Moment hierarchy for the spin-1/2 Heisenberg model on the pendant-spin tungsten carbide net, J = (1, 1)

Spins 1/2 sit on the infinite tungsten carbide net with one extra site hanging from every site. Its 3D cell has four sites (A1, A2, B1, B2), and A2(−1,0,0) is A2 shifted by (−1,0,0) cells. Each cell's eight bonds form two symmetry classes:
class 1, J₁ = 1: A1–A2, A1–A2(−1,0,0), A1–A2(0,1,0), A1–A2(0,0,1), A1–A2(−1,0,1), A1–A2(0,1,1) (making a connected net)
class 2, J₂ = 1: A1–B1, A2–B2 (to the pendant sites, making dimers)
H = Σ J Sᵢ·Sⱼ counts each bond once, with ħ = 1. Bound the ground-state energy per site, e.

Bounds and proved ranges are rounded outwards (lower ends down, upper ends up), and a tiny safety margin can shift even round values. Gaps and percentages come from the printed numbers.

Let c₁, c₂ be the means of ⟨S·S⟩ over each class. Then e = 1.5 c₁ + 0.5 c₂. Squares give a first bound. Their four-spin terms cancel by S×S = iS, and an unbonded pair is given its extreme S·S.
Let S be A1's spin, and L₁ the sum over A2, A2(−1,0,0), A2(0,1,0), A2(0,0,1), A2(−1,0,1), A2(0,1,1) and L₂ the spin of B1. For U = −2.44 S − 0.22 L₁ − 0.5 L₂ + iS×(0.44 L₁ + L₂) and V = 1.22 + S·(0.44 L₁ + L₂),
  0 ≤ U†·U + V² = 5.9536 + 3.9072 S·L₁ + 7.76 S·L₂ + 0.1936 L₁² + 0.88 L₁·L₂ + L₂².
On average S·L₁ = 6c₁, S·L₂ = c₂, L₁² ≤ 12, L₁·L₂ ≤ 1.5 and L₂² = 0.75, so 23.4432 c₁ + 7.76 c₂ ≥ −10.3468.
Multiplying by 0.06398 gives e ≥ −0.66199 + R, with the remainder R = 0.00011 c₁ + 0.00352 c₂ (rounded away from zero). Since c₁ ≥ −3/4 and c₂ ≥ −3/4, R ≥ −0.00273. So e ≥ −0.6648.

Any state bounds e from above. These repeat a unit along the given cell vectors, perhaps with commuting or disjoint gates on top, so that interval arithmetic can evaluate them on the infinite lattice.
optimized unit | repeated by | e ≤
four unentangled spins | (1,0,0) (0,1,0) (0,0,1) | −0.5 + 10⁻⁶
four spins with 8 commuting gates exp(−iθSᶻSᶻ), one a bond, in local axes | (1,0,0) (0,1,0) (0,0,1) | −0.5952
one 16-site cluster | (2,2,0) (1,0,1) (0,1,1) | −0.5695
one 16-site cluster joined by two 4-site gates | (1,2,0) (1,0,1) (1,0,−1) | −0.5890

The matrix ⟨P†Q⟩ over any list of operators is positive semidefinite in every state. A ground state averaged over symmetries keeps its energy, so entries can be equated under translations and 24 point operations, and many vanish or coincide by spin symmetries and time reversal. Optimizing over the remaining entries, or moments, is a semidefinite program, whose dual certificate is verified in interval arithmetic. Lists are centred on A1 and B1, with 1 included, and reach is the sum of an operator's sites' distances from the centre, in bonds. For example, with A1, A2, B1 as sites 0 to 2, the matrix's real part, summed over components, includes
P \ Q | S₀ | S₁ | S₂ | iS₀×S₁ | iS₀×S₂
S₀ | 3/4 | c₁ | c₂ | −c₁ | −c₂
S₁ | c₁ | 3/4 | ⟨S₁·S₂⟩ | c₁ | 0
S₂ | c₂ | ⟨S₁·S₂⟩ | 3/4 | 0 | c₂
iS₀×S₁ | −c₁ | c₁ | 0 | 3/8 − (1/2)c₁ | (1/2)⟨S₁·S₂⟩
iS₀×S₂ | −c₂ | 0 | c₂ | (1/2)⟨S₁·S₂⟩ | 3/8 − (1/2)c₂

rung | operators added (how many at each centre) | moments | e ≥ | relative gap to −0.5952 | uncertified c₁, c₂ | seconds
1 | Sᵢ to reach 1 (8+2) | 6 | −1.5001 | 152% | −0.75, −0.75 | <0.1
2 | Sᵢ to reach 3 (96+34) | 91 | −1.5001 | 152% | −0.75, −0.75 | <0.1
3 | Sᵢ·Sⱼ on bonds to reach 5 (153+43) | 284 | −0.9483 | 59% | −0.46, −0.53 | 0.5
4 | Sᵢ×Sⱼ on bonds to reach 3 (43+7) | 375 | −0.6421 | 7.9% | −0.30, −0.40 | 0.7
5 | rank-2 SᵢSⱼ on bonds to reach 3 (43+7) | 375 | −0.6421 | 7.9% | −0.30, −0.40 | 0.8
6 | products of spins two steps apart to reach 2 (141+18) | 1010 | −0.6182 | 3.9% | −0.28, −0.40 | 2
7 | three-spin products to reach 2 (84+0) | 1191 | −0.6180 | 3.8% | −0.28, −0.40 | 4
8 | Sᵢ to reach 4 (212+96); Sᵢ·Sⱼ on bonds to reach 7 (357+153); Sᵢ×Sⱼ on bonds to reach 5 (153+43); rank-2 SᵢSⱼ on bonds to reach 5 (153+43) | 3441 | −0.6139 | 3.1% | −0.28, −0.40 | 36
Rank 2 is the symmetric traceless part of the tensor product, and pairs two steps apart get all three products. Three-spin products live on connected triples, as Sᵢ(Sⱼ·Sₖ) and Sᵢ·(Sⱼ×Sₖ). The levels of a three-arm star require 2c₁ + c₂ ≥ −1.25, but rungs 1, 2 and 3 have −2.25, −2.25 and −1.45. Rung 4 has −1.00.

Starting from rung 7's −0.6180, each group of operators is either dropped or extended by one shell, and the extensions' gains were used to choose rung 8:
operators | e ≥ if dropped | next reach (how many) | moments | e ≥ if extended
Sᵢ | −0.6310 | 4 (212+96) | 1960 | −0.6162
Sᵢ·Sⱼ on bonds | −0.6181 | 7 (357+153) | 1903 | −0.6180
Sᵢ×Sⱼ on bonds | −0.6252 | 5 (153+43) | 1960 | −0.6156
rank-2 SᵢSⱼ on bonds | −0.6180 | 5 (153+43) | 1960 | −0.6180
products of spins two steps apart | −0.6264 | not run | – | –
three-spin products | −0.6182 | 3 (228+24) | 1541 | −0.6174
Dropping Sᵢ costs most, 0.013 or 57% of that rung's gap. Of the extensions that were run, that of Sᵢ×Sⱼ on bonds gains most, 0.0024 or 11% of that rung's gap. Adding Sᵢ·Sⱼ on bonds gained 0.5518 at first, but only 0.0001 of that is lost by dropping them now.

Rung 8 raises the −0.6648 worked out above to −0.6139, with a separate certificate that isn't printed. So −0.6139 ≤ e ≤ −0.5952, which is 0.0952 to 0.1139 below the unentangled state's −0.5. Quantum Monte Carlo on 864 sites at temperature 1/40 gives an uncertified −0.6034 ± 0.0001, 56% of the way from the lower bound to the upper. Minimizing and maximizing a mean under rung 7 and e ≤ −0.5952 bounds it too.
symmetry-averaged mean | rung 8, uncertified | best trial state | proved range
c₁ | −0.276 | −0.269 | −0.306 to −0.220
c₂ | −0.399 | −0.384 | −0.529 to −0.274
S·S on A1–A1(1,0,0) (2 steps) | 0.202 | not run | 0.124 to 0.243
S·S on A1–A1(0,0,1) (2 steps) | 0.209 | not run | 0.114 to 0.248
S·S on A1–A2(1,1,0) (3 steps) | −0.195 | not run | −0.275 to −0.074
S·S on A1–B1(1,0,0) (3 steps) | −0.219 | not run | −0.306 to −0.102
S·S on A1–B2(1,1,0) (4 steps) | 0.213 | not run | not run

At other values of the spin S, rung 7 and a state with commuting gates, its repeating unit and angles chosen afresh for each row, give these bounds, beside the rung's uncertified means, all divided by S²:
S | e/S² ≥ | e/S² ≤ | relative gap | c₁ | c₂ | S·S on A1–A1(1,0,0)
1 | −2.2211 | −2.1791 | 1.9% | −1.06 | −1.25 | 0.91
3/2 | −2.1440 | −2.1172 | 1.3% | −1.04 | −1.16 | 0.94
2 | −2.1066 | −2.0871 | 0.93% | −1.03 | −1.12 | 0.96
5/2 | −2.0846 | −2.0693 | 0.74% | −1.03 | −1.09 | 0.97
3 | −2.0701 | −2.0575 | 0.61% | −1.02 | −1.07 | 0.97